Is Seidl's plan optimal for two electrons with a softened Coulomb repulsion?

On a continuous line, the unit cells from x = 0 to 5 have constant densities ρ = A 0.25, B 0.6, C 0.3, D 0.25, E 0.6. Pairs at distance d repel with w = 1/√(d² + 9). V is the least mean repulsion of any plan, a joint distribution of the 2 positions with density ρ.

Bounds on V are rounded outwards (lower ones down, upper ones up), and percentages come from the printed numbers. Numbers after “at least” are rounded down, and those after “within” up, as is the constant κ.

With ∫xρ = 5.35 and ∫x²ρ ≈ 18.67, the mean d² of a pair is at most 2(18.67 − 28.62/2) = 8.72, which would need a fixed centre of mass. As w is falling and convex in d², V ≥ 0.237.

The running totals of ρ are 0.25, 0.85, 1.15, 1.4, 2. Seidl's plan puts particles where they reach t and t + 1, for t uniform in (0, 1), moving linearly through
t | positions | repulsion, at the unrounded positions
0 | 0, 2.5 | 0.256
0.15 | 0.6, 3 | 0.260
0.25 | 1, 3.4 | 0.260
0.4 | 1.25, 4 | 0.246
0.85 | 2, 4.75 | 0.246
1 | 2.5, 5 | 0.256
Integrating over t gives V ≤ 0.2509035. The plan would be optimal if w were convex in d, but w is concave below d ≈ 2.12. The tangent at d = 3.82 stays under w down to 0, and using it on that stretch makes w convex and gives V ≥ 0.2457156. The two differ because neighbours come within 2.40.

A plan on cell centres becomes a continuous one, with the same distances, when all particles slide together across their cells. This one gives V ≤ 0.2504:
probability | cells | d | repulsion, rounded
0.25 | AD | 3 | 0.2357
0.6 | BE | 3 | 0.2357
0.15 | CC | 0 | 0.3333

For a lower bound, take any plan and round each coordinate up or down at random, independently and without bias, to a mesh of spacing h. That adds a variance of h²/6 on average, so if w″ ≤ κ the repulsion rises by at most κh²/6 for each pair. Here w″ peaks at d² = 13.5, and κ = 0.0075 suffices. Whatever the plan, each cell's weight goes equally to its ends, giving node occupations m. So for any potential u on the nodes, the rounded plan costs at least the mesh bound, Σmu + min(repulsion − Σu), minimized over all their configurations. For h = 1, with an optimal u rounded:
x = 0, 1, 2, 3, 4, 5: m = 0.125, 0.425, 0.45, 0.275, 0.425, 0.3; u = 0, 0.0389, 0.0805, 0.0976, 0.0588, 0.0171
Rounded down, Σmu is 0.10971 and the minimum is 0.13800, with particles at 1 and 4.

Finer meshes, with upper bounds from sliding plans across cells of side h (the best of which stands for V in gap/V), give
h | nodes | mesh bound | κh²/6, rounded up | V ≥ | V ≤ | gap/V | time
1 | 6 | 0.2477 | 0.0013 | 0.2464 | 0.2504 | 1.6% | 0.01 s
1/2 | 11 | 0.24906 | 0.00032 | 0.24874 | 0.24967 | 0.37% | <0.01 s
1/4 | 21 | 0.249350 | 0.000079 | 0.249271 | 0.249515 | 0.098% | 0.01 s
1/8 | 41 | 0.249418 | 0.000020 | 0.249398 | 0.249477 | 0.032% | 0.02 s
1/16 | 81 | 0.2494412 | 0.0000049 | 0.2494363 | 0.2494497 | 0.0054% | 0.03 s
1/32 | 161 | 0.2494432 | 0.0000013 | 0.2494419 | 0.2494454 | 0.0014% | 0.07 s

In the finest mesh plan, particles come as close as 0.031, and the centre of mass has variance 0.27, against 0.45 in Seidl's. A particle's mean distance to its nearest neighbour, by its cell, is (uncertified)
cell | A | B | C | D | E
Seidl's plan | 2.43 | 2.71 | 2.54 | 2.50 | 2.72
mesh plan | 2.93 | 2.97 | 0.75 | 2.93 | 2.97

The best of these bounds are 0.2494419 ≤ V ≤ 0.2494454, so Seidl's plan is too high by at least 0.58%. Changing the range in w = 1/√(d² + s), and taking the better of the mesh h = 1/16 and the bounds from Seidl's plan:
s | V ≥ | V ≤ | Seidl's plan | which is
1 | 0.3567 | 0.3568 | 0.3568 | optimal, as the tangent at d = 1.28 leaves w unchanged at all its distances
4 | 0.303253 | 0.303266 | 0.303266 | within 0.0043%, but not proved optimal
25 | 0.174945 | 0.174952 | 0.177060 | too high by at least 1.2%
81 | 0.105838 | 0.105841 | 0.106658 | too high by at least 0.77%